Anticommutators of three-fermion operators for the Hubbard model on an infinite stub chain

The number of electrons is free. h is the hopping below for each spin, plus U(n↑ − ½)(n↓ − ½) on each site of one cell. H is the sum of h over all shifts of the site numbers by multiples of 3. Enclose the ground-state energy per cell, e₀, for
  (a) the hopping (−4c₁†c₂ − 3c₁†c₃ − 3c₃†c₄ + h.c.), with U = 8
  (b) the hopping (−3c₁†c₂ − 2c₁†c₃ − 3c₃†c₄ + h.c.), with U = 16, 16, 24 site by site
  (c) the hopping (−3c₁†c₂ − 3c₁†c₃ − 4c₃†c₄ + h.c.), with U = 8, 8, 32 site by site
  (d) the hopping (−3c₁†c₂ − c₁†c₃ − 3c₃†c₄ + h.c.), with U = 8

Bounds are rounded outwards (lower ones down, upper ones up). Percentages come from the rounded numbers as printed.

(a) For the annihilator χ of one site and spin, let ζ = 2n − 1 for the opposite spin there. Let η be (U/8)ζχ plus each neighbour's annihilator times a share of that bond's hopping. Then η†η + ηη† is the number r², the sum of the squared coefficients. With A = rχ + η and B = rχ − η, A†A + BB† = 2r(r + K), where K is the site's shares of the bonds plus half its interaction. So K ≥ −r. Take, for one translate of each site,
  at c₄, η = ζc₄ − (5/2)c₃ − 3c₅ − (5/2)c₆, r² = 1 + 25/4 + 9 + 25/4 = 45/2
  at c₂, η = ζc₂ − c₁, r² = 1 + 1 = 2
  at c₃, η = ζc₃ − (1/2)c₁ − (1/2)c₄, r² = 1 + 1/4 + 1/4 = 3/2
Each bond's two shares add up to its hopping, so H is the sum of the K over sites and spins, and e₀ ≥ −2(3√10/2 + √2 + √6/2) = −2√2 − √6 − 3√10 ≥ −14.7648.

For an upper bound, use a product of dimers, between which hopping has mean 0. A dimer with hopping t and repulsions U and U′ has the ground-state energy −√(4t² + (U + U′)²/16), and a lone electron has −U/4. Take the dimer 1–2 in every cell, and one electron on each remaining site. Then e₀ ≤ −√(64 + 16) − 2 = −2 − 4√5 ≤ −10.9442.

Hence −14.7648 ≤ e₀ ≤ −10.9442, a gap of 77% of the trial energy's depth below the level of separate atoms (at −6).

(b) Take, for one translate of each site,
  at c₄, η = 2ζc₄ − (3/2)c₃ − (3/2)c₅ − c₆, r² = 4 + 9/4 + 9/4 + 1 = 19/2
  at c₂, η = 2ζc₂ − (3/2)c₁, r² = 4 + 9/4 = 25/4
  at c₃, η = 3ζc₃ − c₁ − (3/2)c₄, r² = 9 + 1 + 9/4 = 49/4
So e₀ ≥ −2(√38/2 + 5/2 + 7/2) = −12 − √38 ≥ −18.1645.

Take the dimer 1–2 in every cell, and one electron on each remaining site. Then e₀ ≤ −√(36 + 64) − 6 = −16.

Hence −18.1645 ≤ e₀ ≤ −16, a gap of 108% of the trial energy's depth below the level of separate atoms (at −14).

(c) Take, for one translate of each site,
  at c₄, η = ζc₄ − (3/2)c₃ − 2c₅ − c₆, r² = 1 + 9/4 + 4 + 1 = 33/4
  at c₂, η = ζc₂ − c₁, r² = 1 + 1 = 2
  at c₃, η = 4ζc₃ − 2c₁ − (5/2)c₄, r² = 16 + 4 + 25/4 = 105/4
So e₀ ≥ −2(√33/2 + √2 + √105/2) = −2√2 − √33 − √105 ≥ −18.8200.

Take the dimer 1–2 in every cell, and one electron on each remaining site. Then e₀ ≤ −√(36 + 16) − 8 = −8 − 2√13 ≤ −15.2111.

Hence −18.8200 ≤ e₀ ≤ −15.2111, a gap of 112% of the trial energy's depth below the level of separate atoms (at −12).

(d) Take, for one translate of each site,
  at c₄, η = ζc₄ − 2c₃ − 2c₅ − (1/2)c₆, r² = 1 + 4 + 4 + 1/4 = 37/4
  at c₂, η = ζc₂ − c₁, r² = 1 + 1 = 2
  at c₃, η = ζc₃ − (1/2)c₁ − c₄, r² = 1 + 1/4 + 1 = 9/4
So e₀ ≥ −2(√37/2 + √2 + 3/2) = −3 − 2√2 − √37 ≥ −11.9112.

Take the dimer 1–2 in every cell, and one electron on each remaining site. Then e₀ ≤ −√(36 + 16) − 2 = −2 − 2√13 ≤ −9.2111.

Hence −11.9112 ≤ e₀ ≤ −9.2111, a gap of 84% of the trial energy's depth below the level of separate atoms (at −6).